Bounds on the magnetization curve of the spin-1 Heisenberg antiferromagnet on the frustrated bilayer Lieb lattice, J = (1/3, 1, 1, 1/3)

Spins 1 sit on the infinite frustrated bilayer Lieb lattice. Its 2D cell has six sites (A1, A2, B1 to B4), and B1(0,−1) is B1 shifted by (0,−1) cells. Each cell's 19 bonds form four symmetry classes:
class 1, J₁ = 1/3: A1–B1, A1–B1(0,−1), A1–B4, A1–B4(−1,0), A2–B2, A2–B2(0,−1), A2–B3, A2–B3(−1,0) (in a layer, making separate nets)
class 2, J₂ = 1: A1–A2 (rungs, making dimers)
class 3, J₃ = 1: B1–B2, B3–B4 (rungs, making dimers)
class 4, J₄ = 1/3: A1–B2, A1–B2(0,−1), A1–B3, A1–B3(−1,0), A2–B1, A2–B1(0,−1), A2–B4, A2–B4(−1,0) (diagonals between the layers, making separate nets)
H = Σ J Sᵢ·Sⱼ − h Σ Sᶻᵢ counts each bond once, with ħ = 1. Bound the ground-state energy per site e at every h ≥ 0, and the field h* at which all spins become polarized.

Decimal bounds and ranges are rounded outwards (lower ends down, upper ends up). Nonzero gaps and the trial energy's size come from the rounded bounds.

Let c₁, c₂, c₃, c₄ be the mean of ⟨S·S⟩ over each class, and m that of ⟨Sᶻ⟩, which by site letter is m = (1/3)m(A) + (2/3)m(B). Then e = (4/9)c₁ + (1/6)c₂ + (1/3)c₃ + (4/9)c₄ − hm. A piece with total spin T has Tᶻ ≤ T, so any rising line under its levels, plotted against T, is an operator inequality in Tᶻ. Averaged over the piece's symmetry copies, it holds for these means in any state. S₁, S₂, … are a piece's spins as listed, and a sum of spins shares its letter with its quantum number.

The bond A1–B1 has levels −2, −1, 1 at T = 0, 1, 2, so c₁ ≥ max[−2, m(A) + m(B) − 2, 2m(A) + 2m(B) − 3].
The bond A1–A2 likewise gives c₂ ≥ max[−2, 2m(A) − 2, 4m(A) − 3].
The bond B1–B2 likewise gives c₃ ≥ max[−2, 2m(B) − 2, 4m(B) − 3].
The bond A1–B2 likewise gives c₄ ≥ max[−2, m(A) + m(B) − 2, 2m(A) + 2m(B) − 3].
(a) On the tetrahedron {A1, A2, B1, B2}, T = S₁+S₂+S₃+S₄ gives S₁·S₂ + S₁·S₃ + S₁·S₄ + S₂·S₃ + S₂·S₄ + S₃·S₄ = (1/2)T(T+1) − 4. Its lowest level for each T is −4, −3, −1, 2, 6 at T = 0, 1, 2, 3, 4, and Tᶻ averages to 2m(A) + 2m(B). So
  2c₁ + c₂ + c₃ + 2c₄ ≥ max[−4, 2m(A) + 2m(B) − 4, 4m(A) + 4m(B) − 5, 6m(A) + 6m(B) − 7, 8m(A) + 8m(B) − 10].
(b) On the 5-site piece {A1, A2, B3, B1, B2}, K = S₄+S₅, L = S₃+K and T = S₁+S₂+L give S₁·S₂ + S₁·L + S₂·L + S₄·S₅ = (1/2)T(T+1) − (1/2)L(L+1) + (1/2)K(K+1) − 4. Its lowest level for each T is −6, −6, −4, −1, 3, 8 at T = 0, 1, 2, 3, 4, 5, and Tᶻ averages to 2m(A) + 3m(B). So
  3c₁ + c₂ + c₃ + 3c₄ ≥ max[−6, 4m(A) + 6m(B) − 8, 6m(A) + 9m(B) − 10, 8m(A) + 12m(B) − 13, 10m(A) + 15m(B) − 17].

Minimizing e under these, with c₁ ≤ 1, c₂ ≤ 1, c₃ ≤ 1, c₄ ≤ 1, |m(A)| ≤ 1 and |m(B)| ≤ 1, gives a broken line:
h | optimal c₁, c₂, c₃, c₄ | optimal m(A), m(B) | e ≥
0 to 2/3 | 1/2, 1, −2, −2 | 0, 0 | −7/6
2/3 to 4/3 | 0, 1, −1, −2 | −1/2, 1/2 | −19/18 − (1/6)h
4/3 to 20/9 | −1/4, 1, −1/2, −3/2 | −1/8, 5/8 | −7/9 − (3/8)h
20/9 to 8/3 | −1/4, 1, −1/5, −27/20 | −1/20, 7/10 | −11/18 − (9/20)h
8/3 to 3 | 1/10, 1, −1/5, −1 | 3/10, 7/10 | −3/10 − (17/30)h
3 to 11/3 | 1, −2, 1, −1 | 0, 1 | −(2/3)h
11/3 to 14/3 | 1, −1, 1, 0 | 1/2, 1 | 11/18 − (5/6)h
above 14/3 | 1, 1, 1, 1 | 1, 1 | 25/18 − h
As e is concave in h, and its slope is at least −1, only the corners need proof, each by a positive combination of the inequalities. For example:
  h = 0: e = (1/18)(−c₂) + (1/9)c₃ + (2/9)(2c₁ + c₂ + c₃ + 2c₄) ≥ −1/18 − 2/9 − 8/9 = −7/6
  h = 8/3: e = (1/90)(−c₂) + (7/45)(c₃ − 4m(B)) + (4/45)(2c₁ + c₂ + c₃ + 2c₄ − 4m(A) − 4m(B)) + (4/45)(3c₁ + c₂ + c₃ + 3c₄ − 6m(A) − 9m(B)) ≥ −1/90 − 7/15 − 4/9 − 8/9 = −163/90
  h = 14/3: e = (1/3)(−m(B)) + (1/6)(c₃ − 4m(B)) + (1/18)(2c₁ + c₂ + c₃ + 2c₄ − 8m(A) − 8m(B)) + (1/9)(3c₁ + c₂ + c₃ + 3c₄ − 10m(A) − 15m(B)) ≥ −1/3 − 1/2 − 5/9 − 17/9 = −59/18

Trial states give upper bounds. In the cone state the spins have azimuth 0° at A1, 180° at A2, 0° at B1, 180° at B2, 0° at B3, 180° at B4 in every cell, and one polar angle θ. So e ≤ −(1/2) sin²θ + (25/18) cos²θ − h cos θ, which is least at cos θ = (9/34)h, up to 1.
State 1 has each class-3 bond at its lowest level with T = Tᶻ = 1, and the other spins down: c₁ = −1/2, c₂ = 1, c₃ = −1, c₄ = −1/2 and m = 0, so e ≤ −11/18.
State 2 has each class-3 bond at its lowest level with T = Tᶻ = 0, and the other spins up: c₁ = 0, c₂ = 1, c₃ = −2, c₄ = 0 and m = 1/3, so e ≤ −1/2 − (1/3)h.
State 3 has each class-2 bond at its lowest level with T = Tᶻ = 0, and the other spins up: c₁ = 0, c₂ = −2, c₃ = 1, c₄ = 0 and m = 2/3, so e ≤ −(2/3)h.
State 4 has each class-2 bond at its lowest level with T = Tᶻ = 1, and the other spins up: c₁ = 1/2, c₂ = −1, c₃ = 1, c₄ = 1/2 and m = 5/6, so e ≤ 11/18 − (5/6)h.
State 5 has all spins up: c₁ = 1, c₂ = 1, c₃ = 1, c₄ = 1 and m = 1, so e ≤ 25/18 − h.

The pieces are added one at a time below. Gaps are relative to 0.611, the size of the trial energy at h = 0. The last column is what the inequalities allow once e is at most the trial energy, before that is rounded.
h | e ≥ from bonds | with (a) | with (b) | e ≤ | gap | m over its saturated value
0 | −2.778 | −1.167 | −1.167 | −0.611 (state 1) | 91% | ≤ 0.45
1 | −2.778 | −1.223 | −1.223 | −0.833 (state 2) | 64% | ≤ 0.59
2 | −2.778 | −1.612 | −1.528 | −1.333 (state 3) | 32% | 0.12 to 0.67
3 | −3.000 | −2.167 | −2.000 | −2.000 (state 3) | 0% | 0.56 to 0.67
4 | −3.556 | −2.834 | −2.723 | −2.722 (state 4) | 0% (both are −49/18) | 5/6

For 3 < h < 11/3 the lower bound meets state 3, which proves a magnetization plateau at m = 2/3, or 2/3 of saturation. For 11/3 < h < 14/3 the lower bound meets state 4, which proves a magnetization plateau at m = 5/6, or 5/6 of saturation. Above h = 14/3 the lower bound equals the polarized state's energy, so h* ≤ 14/3 < 4.667. The cone is lower than that state up to h = 34/9. Small tilts εu, with u = 1, −1, 0, 0, 0, 0 on A1, A2, B1, B2, B3, B4, do better. As Σ(uᵢ − uⱼ)² is 8, 4, 0 and 8 by class, they change a cell's energy by ε²/2 times hΣSᵢuᵢ² − ΣJSᵢSⱼ(uᵢ − uⱼ)² = 2h − 28/3, which is negative for h < 14/3. So h* = 14/3 exactly.